Quantum Max Cut on a graph with 5 vertices and 7 edges

On 5 qubits, hᵢⱼ = (1 − SWAPᵢⱼ)/2 projects on a singlet. Bound the top eigenvalue λ of Σ hᵢⱼ over the 7 edges 1–2, 1–4, 2–3, 2–5, 3–4, 3–5, 4–5.

Bounds are rounded outwards (lower ones down, upper ones up). Percentages come from the printed bounds, and the share of λ that the matching achieves is rounded down.

Any state's score bounds λ from below. A maximum cut, {1,3,5} | {2,4}, misses 3–5, and scores 6/2 as a product state. Singlets on the matching 2–5, 3–4 leave 1/4 on the other edges, and score 2 + 5/4 = 3.25.

From above, a star of d edges has Σh ≤ (d+1)/2, so the positive parts of 2⟨h⟩ − 1 form a fractional matching. Its dual, yᵢ + yⱼ ≥ 1 with y = 1/2 on every vertex, gives λ ≤ (7 + 2.5)/2 = 4.75.

Squares of Hermitian operators are nonnegative, and expand by h² = h and {hᵢⱼ, hᵢₖ} = (hᵢⱼ + hᵢₖ − hⱼₖ)/2. Images are under the 4 symmetries generated by (3 5) and (2 4).
  (3 − 2(h₁₂ + h₁₄))² = 9 − 6(h₁₂ + h₁₄) − 2h₂₄, weight 1
  (2 − (h₁₂ + h₂₃ + h₂₅))² = 4 − 2(h₁₂ + h₂₃ + h₂₅) − 0.5(h₁₃ + h₁₅ + h₃₅), weight 6, 2 images
  (3 − 2(h₂₃ + h₂₅ + h₃₅))² = 9 − 6(h₂₃ + h₂₅ + h₃₅), weight 1, 2 images
The weighted sum is ≥ 0, with constant 9 + 2×6×4 + 2×9 = 75. Dropping non-edges, each coefficient of −h should reach 18:
  1–2, 1–4: 6 + 6×2 = 18
  2–3, 2–5, 3–4, 4–5: 6×2 + 6 = 18
  3–5: 2×6×0.5 + 2×6 = 18
So λ ≤ 75/18 < 4.1667.

Diagonalization certifies 3.99999 ≤ λ ≤ 4.00001. Measured from the lower end, the stars are 19% off and these squares 4.2%. At level k of a hierarchy, a semidefinite program finds the best sum of squares of degree-k polynomials in Paulis or swaps:
  Pauli level 1 (5 moments): λ ≤ 5.5001, 38% off
  swap level 1 (11 moments): λ ≤ 4.0143, 0.36% off
  Pauli level 2 (11 moments): λ ≤ 4.00001, <0.001% off
  swap level 2 (11 moments): λ ≤ 4.00001, <0.001% off

Uncertified ⟨h⟩ at swap level 1 (in brackets, the top eigenstate), for one edge of each symmetry class: 0.71 (0.67) on 1–2, 0.62 (0.67) on 2–3, 0.09 (0.00) on 3–5. The relaxation puts 4.059 on the 10 pairs within {1…5}, where a total spin ≥ 1/2 allows (5 − 1)(5 + 3)/8 = 4. That constraint alone gives 4.00001, closing over 99% of the gap.

Total spin 5/2 scores 0. For each lower total spin S, the top eigenvalue, and its bound from swap level 1 with ⟨hS²⟩ = S(S+1)⟨h⟩ imposed:
  S = 3/2, irrep [4,1], dimension 5 − 1 = 4: 2.5; bound 2.501
  S = 1/2, irrep [3,2], dimension 10 − 5 = 5: 4; bound 4.001
Only S = 1/2 has a bound reaching λ.

By the printed squares alone, the matching achieves 3.25/4.1667 ≥ 77.9% of λ.